A bound from hypervirial identities for a linear-plus-cubic potential in five dimensions

(a) A particle in five dimensions has H = −∇² + V with V = r³/4 + 9r (ħ²/2m = 1). E₀ is its lowest energy with angular momentum ℓ = 1. Bound E₀ from below using only the relations between the moments of an eigenstate.
(b) As in (a), with ℓ = 2.
(c) As in (a), with ℓ = 3.

Bounds are rounded outwards (lower ones down, upper ones up). Gaps and percentages come from the rounded numbers as printed.

(a) Writing ψ = rYf(r), with Y a spherical harmonic, makes f a radial function in 7 dimensions, with ∇²f = f″ + 6f′/r and weight r⁶.

In an eigenstate the commutator of H with rⁿ⁺¹ d/dr averages to zero. Eliminating f′² by the equation of motion leaves E⟨rⁿ⟩ = ⟨rⁿV + rⁿ⁺¹V′/(2n + 2)⟩ − (n(n − 5)(n + 5)/(4(n + 1)))⟨rⁿ⁻²⟩. A combination of these reads E⟨w⟩ = ⟨wU⟩, and if its weight w(r) is positive then E ≥ inf U.

Here
  n = 1: E⟨r⟩ = ⟨7r⁴/16 + 45r²/4 + 3/r⟩
The weight w = r gives wU = 7r⁴/16 + 45r²/4 + 3/r, and
  r²(U − 55/4) = 7r⁵/16 + 45r³/4 − 55r²/4 + 3 = (r − 4/5)²(7r³/16 + 125r²/256 + 375r/32 + 75/16) + 271r⁴/1280 + 13r³/400 ≥ 0
so E₀ ≥ 55/4 = 13.75.

Upper bound. The mean energy of any trial state is at least E₀. The state f = e^(−a²r²/2) has ⟨rⁿ⁺²⟩/⟨rⁿ⟩ = (n + 7)/(2a²) and ⟨r⟩ = 16/(5√π·a), and kinetic energy 7a²/2. So ⟨H⟩ = 7a²/2 + 16/(5√π·a³) + 144/(5√π·a), which has a minimum near a = 1.40, and a = 4/3 gives E₀ ≤ 56/9 + 27/(20√π) + 108/(5√π) < 19.171.

So 13.750 ≤ E₀ ≤ 19.171, a gap of 28% of the height above the bottom of the well. Numerically (uncertified) E₀ ≈ 19.1092. On the same scale the lower bound misses it by 28%, and the upper by 0.32%.

(b) Writing ψ = r²Yf(r), with Y a spherical harmonic, makes f a radial function in 9 dimensions, with ∇²f = f″ + 8f′/r and weight r⁸.

Eliminating f′² by the equation of motion leaves E⟨rⁿ⟩ = ⟨rⁿV + rⁿ⁺¹V′/(2n + 2)⟩ − (n(n − 7)(n + 7)/(4(n + 1)))⟨rⁿ⁻²⟩.

Here
  n = 1: E⟨r⟩ = ⟨7r⁴/16 + 45r²/4 + 6/r⟩
The weight w = r gives wU = 7r⁴/16 + 45r²/4 + 6/r, and
  r²(U − 137/8) = 7r⁵/16 + 45r³/4 − 137r²/8 + 6 = (r − 1)²(7r³/16 + 7r²/8 + 12r + 6) + 9r³/16 ≥ 0
so E₀ ≥ 137/8 = 17.125.

Upper bound. The state f = e^(−a²r²/2) has ⟨rⁿ⁺²⟩/⟨rⁿ⟩ = (n + 9)/(2a²) and ⟨r⟩ = 128/(35√π·a), and kinetic energy 9a²/2. So ⟨H⟩ = 9a²/2 + 32/(7√π·a³) + 1152/(35√π·a), which has a minimum near a = 1.36, and a = 4/3 gives E₀ ≤ 8 + 27/(14√π) + 864/(35√π) = 8 + 1863/(70√π) < 23.016.

So 17.125 ≤ E₀ ≤ 23.016, a gap of 26% of the height above the bottom of the well. Numerically (uncertified) E₀ ≈ 22.9912. On the same scale the lower bound misses it by 26%, and the upper by 0.11%.

(c) Writing ψ = r³Yf(r), with Y a spherical harmonic, makes f a radial function in 11 dimensions, with ∇²f = f″ + 10f′/r and weight r¹⁰.

Eliminating f′² by the equation of motion leaves E⟨rⁿ⟩ = ⟨rⁿV + rⁿ⁺¹V′/(2n + 2)⟩ − (n(n − 9)(n + 9)/(4(n + 1)))⟨rⁿ⁻²⟩.

Here
  n = 0: E = ⟨5r³/8 + 27r/2⟩
  n = 1: E⟨r⟩ = ⟨7r⁴/16 + 45r²/4 + 10/r⟩
The weight w = r + 1/5 gives wU = 7r⁴/16 + r³/8 + 45r²/4 + 27r/10 + 10/r, and
  r(5r + 1)(U − 20) = 35r⁵/16 + 5r⁴/8 + 225r³/4 − 173r²/2 − 20r + 50 = r(r − 1)²(35r²/16 + 5r + 1025/16) + (293/8)(r − 7/6)² + 67r/48 + 43/288 ≥ 0
so E₀ ≥ 20.

Add
  n = 2: E⟨r²⟩ = ⟨3r⁵/8 + 21r³/2 + 77/6⟩
The weight w = r² gives wU = 3r⁵/8 + 21r³/2 + 77/6, and
  r²(U − 2051/96) = 3r⁵/8 + 21r³/2 − 2051r²/96 + 77/6 = (r − 4/3)²(3r³/8 + r² + 25r/2 + 355/64) + (2675/576)(r − 4/5)² ≥ 0
so E₀ ≥ 2051/96 > 21.364.

Upper bound. The state f = e^(−a²r²/2) has ⟨rⁿ⁺²⟩/⟨rⁿ⟩ = (n + 11)/(2a²) and ⟨r⟩ = 256/(63√π·a), and kinetic energy 11a²/2. So ⟨H⟩ = 11a²/2 + 128/(21√π·a³) + 256/(7√π·a), which has a minimum near a = 1.34, and a = 4/3 gives E₀ ≤ 88/9 + 18/(7√π) + 192/(7√π) = 88/9 + 30/√π < 26.704.

So 21.364 ≤ E₀ ≤ 26.704, a gap of 20% of the height above the bottom of the well. Numerically (uncertified) E₀ ≈ 26.6939. On the same scale the lower bounds 20.000 and 21.364 miss it by 25% and 20%, and the upper by 0.038%.